Choosing moments to bound the energy of a C₁₂H₁₂ hydrocarbon with one hexagon in the Hubbard model

The molecule is C₁₂H₁₂, with the SMILES C=CC(C=C)=C1C=CC=CC1=C. Its 12 carbons, numbered in that order, have one π orbital each, and the 12 bonds are 1–2–3–4–5, 6–7–…–12, 3–6 and 6–11. The Hamiltonian is H = −t Σ hᵢⱼ + U Σ nᵢ↑nᵢ↓, where hᵢⱼ = Σσ (c†ᵢσ cⱼσ + h.c.) hops along a bond. Here t = 1 and U = 1.5, so energies are in units of t.

E₀ is the lowest energy of this finite lattice model with 12 π electrons. Which of 11 families of constraints raise a lower bound on it most cheaply?

Bounds are rounded outwards (lower ones down, upper ones up), and in the table of candidates, shares between 1.5% and 2% are rounded down. Unless stated otherwise, gaps and percentages come from the printed numbers.

The Hückel levels are ±2.2977, ±1.7619, ±1.2560, ±1 (twice) and ±0.1967, so 12 free electrons close a shell below a gap of 0.3934, at a total of −15.02. With the interaction, the best determinant found, which breaks spin symmetry with |n↑ − n↓| up to 0.58, gives E₀ ≤ −10.57951, and a Lanczos vector of spin 0 over 853,776 determinants gives E₀ ≤ −11.09733. Their difference, 0.51782, serves as the correlation energy.

A ground state makes the matrix ⟨A†B⟩ positive semidefinite for A, B in any list of operators, and has ⟨A†(Σnᵢ − 12)⟩ = 0, so the least ⟨H⟩ under these conditions is a lower bound. The first list has 1, cᵢσ, nᵢ, nᵢ↑nᵢ↓, cᵢ↑cᵢ↓, the spins Sᵢ and their adjoints. Averaging over spin rotations, particle–hole conjugation and the symmetry (1↔5, 2↔4) leaves 228 unknown moments, and the bound is −15.02457, which up to rounding is no better than dropping the interaction. No state has the optimal moments found. They make atom 2 empty, single and double with probabilities p₀ = 0.000, p₁ = 1.000 and p₂ = 0.000, for which Cauchy–Schwarz limits √(⟨h₁₂⟩² + ⟨h₂₃⟩²) to √(8p₁)(√p₀ + √p₂) = 0.00, yet they have √(1.732² + 0.936²) = 1.97.

At atom 3 the equations of motion are
  [c₃↑, H] = −c₂↑ − c₄↑ − c₆↑ + 1.5n₃↓c₃↑,
  [n₃↓c₃↑, H] = 1.5n₃↓c₃↑ − (n₃↓c₂↑ − S⁻₃c₂↓ + c†₂↓c₃↑c₃↓) − (n₃↓c₄↑ − S⁻₃c₄↓ + c†₄↓c₃↑c₃↓) − (n₃↓c₆↑ − S⁻₃c₆↓ + c†₆↓c₃↑c₃↓).
They suggest some of these 11 candidates, each taken together with adjoints, spin-rotated images and i ↔ j:
- Hubbard operators: nᵢ↓cᵢ↑ on the 12 atoms
- spin-flip hops: c†ᵢ↑cⱼ↓ on the 12 bonds
- triplet pairs: cᵢ↑cⱼ↑ on the 12 bonds
- spin-dressed electrons: Sᶻᵢcⱼ↑ + S⁻ᵢcⱼ↓ on the 12 bonds
- charge-dressed electrons: nᵢcⱼ↑ on the 12 bonds
- pair-dressed holes: c†ⱼ↓cᵢ↑cᵢ↓ on the 12 bonds
- electron triples: cᵢ↑cᵢ↓cⱼ↑ on the 12 bonds
- distant spin dressings: Sᶻᵢcₖ↑ + S⁻ᵢcₖ↓ on the 15 pairs i, k two bonds apart
- distant charge dressings: nᵢcₖ↑ on the 15 pairs i, k two bonds apart
- three-site operators: the spin-½ parts of c†cc, one factor per atom, on the 15 connected triples
- stationarity conditions: ⟨[H, A†B]⟩ = 0, true of any eigenstate, for A and B of the form cᵢ↑ or nᵢ↓cᵢ↑

Each round tries every candidate left. The table gives the share of the remaining gap that it closes, and in brackets the moments that it adds. Of those that close at least 2% and a third of the round's largest share, the best per added moment is kept. A row ends when its family is kept, and too large means over 3500 moments. We stop after six rounds. Figures for sets whose bounds aren't printed use unrounded values.

candidate | round 1 | round 2 | round 3 | round 4 | round 5 | round 6
Hubbard operators | 90% (68)
spin-flip hops | 7% (96) | 0% (96) | 1.6% (96) | 1% (96) | 1% (83) | 3% (70)
triplet pairs | 0% (48) | 0% (48) | 0% (48) | 0% (48) | 0% (35) | 0% (35)
spin-dressed electrons | 0% (176) | 53% (250)
charge-dressed electrons | 59% (176) | 19% (250) | 12% (388) | 9% (538)
pair-dressed holes | 51% (154) | 11% (238) | 9% (401) | 6% (551) | 38% (676)
electron triples | 0% (117) | 0% (107) | 0% (107) | 0% (107) | 0% (94) | 0% (69)
distant spin dressings | 0% (245) | 39% (350) | 45% (560)
distant charge dressings | 0% (245) | 12% (350) | 10% (555) | 4% (879) | 25% (831) | 21% (981)
three-site operators | 0% (1265) | 14% (1530) | 36% (2092) | too large | too large | too large
stationarity conditions | 0% (92) | 0% (65) | 1% (65) | 1% (65) | 1% (65) | 11% (0)

round | added | moments | largest block | seconds for the kept set | E₀ ≥ | gap/correlation energy
1 | Hubbard operators | 296 | 20 | 0.1 | −11.49943 | 78%
2 | spin-dressed electrons | 546 | 40 | 0.2 | −11.28533 | 36%
3 | distant spin dressings | 1106 | 65 | 1.2 | −11.20161 | 20%
4 | charge-dressed electrons | 1644 | 85 | 4.3 | −11.19223 | 18%
5 | pair-dressed holes | 2320 | 105 | 7.5 | −11.15644 | 11%
6 | stationarity conditions | 2320 | 105 | 8.3 | −11.14993 | 10%

The spin-dressed electrons work together with the Hubbard operators: they raise the bound by under 0.001 in round 1, but by 0.21410 in round 2. Once the Hubbard operators are in, the gain from charge-dressed electrons falls from 2.328 to 0.078. Leaving one family out of the final set multiplies its gap by 7.4 (Hubbard operators), 3.0 (spin-dressed electrons), 1.74 (distant spin dressings), 1.71 (charge-dressed electrons), 1.79 (pair-dressed holes) and 1.12 (stationarity conditions).

Here are some uncertified moments of the optima found, beside the symmetry-averaged trial state's. Spin correlations are left out where the energy needn't fix them yet.

moment | round 1 | round 2 | round 6 | trial state
⟨n₁↑n₁↓⟩ | 0.128 | 0.148 | 0.159 | 0.164
⟨n₂↑n₂↓⟩ | 0.176 | 0.183 | 0.187 | 0.189
⟨n₃↑n₃↓⟩ | 0.157 | 0.181 | 0.194 | 0.200
⟨n₆↑n₆↓⟩ | 0.173 | 0.192 | 0.202 | 0.207
⟨n₇↑n₇↓⟩ | 0.165 | 0.181 | 0.188 | 0.195
⟨n₈↑n₈↓⟩ | 0.164 | 0.183 | 0.190 | 0.196
⟨n₉↑n₉↓⟩ | 0.172 | 0.185 | 0.191 | 0.196
⟨h₁₂⟩ | 1.587 | 1.607 | 1.631 | 1.640
⟨h₂₃⟩ | 0.973 | 0.948 | 0.918 | 0.911
⟨h₃₆⟩ | 0.992 | 1.061 | 1.107 | 1.122
⟨h₆₇⟩ | 1.135 | 1.104 | 1.071 | 1.058
⟨h₆,₁₁⟩ | 0.888 | 0.885 | 0.872 | 0.874
⟨h₇₈⟩ | 1.316 | 1.368 | 1.402 | 1.423
⟨h₈₉⟩ | 1.174 | 1.143 | 1.111 | 1.098
⟨S₁·S₂⟩ | – | −0.386 | −0.384 | −0.384
⟨S₂·S₃⟩ | – | −0.155 | −0.120 | −0.112
⟨S₃·S₆⟩ | – | −0.184 | −0.180 | −0.170
⟨S₆·S₇⟩ | – | −0.181 | −0.160 | −0.145
⟨S₆·S₁₁⟩ | – | −0.117 | −0.100 | −0.097
⟨S₇·S₈⟩ | – | −0.281 | −0.277 | −0.274

With the multipliers checked in interval arithmetic, the families kept give −11.14993 ≤ E₀ ≤ −11.09733. For other values of U, here is the bracket with the first list and Hubbard operators, and the share of it that one more family closes. Families that would need 1800 moments or more in the original model are left out.

U | 1 | 2 | 4 | 8 | 16
E₀ ≤ | −12.280 | −10.035 | −6.883 | −3.923 | −2.042
E₀ ≥ | −12.503 | −10.617 | −7.970 | −5.111 | −2.855
spin-flip hops | 0% | 0% | 0% | 0% | 0%
triplet pairs | 0% | 0% | 0% | 0% | 0%
spin-dressed electrons | 51% | 54% | 53% | 54% | 57%
charge-dressed electrons | 20% | 19% | 19% | 19% | 17%
pair-dressed holes | 13% | 10% | 7% | 5% | 2%
electron triples | 0% | 0% | 0% | 0% | 0%
distant spin dressings | 43% | 35% | 26% | 19% | 10%
distant charge dressings | 16% | 9% | 4% | 1% | 0.1%
stationarity conditions | 0% | 0% | 0% | 0% | 0%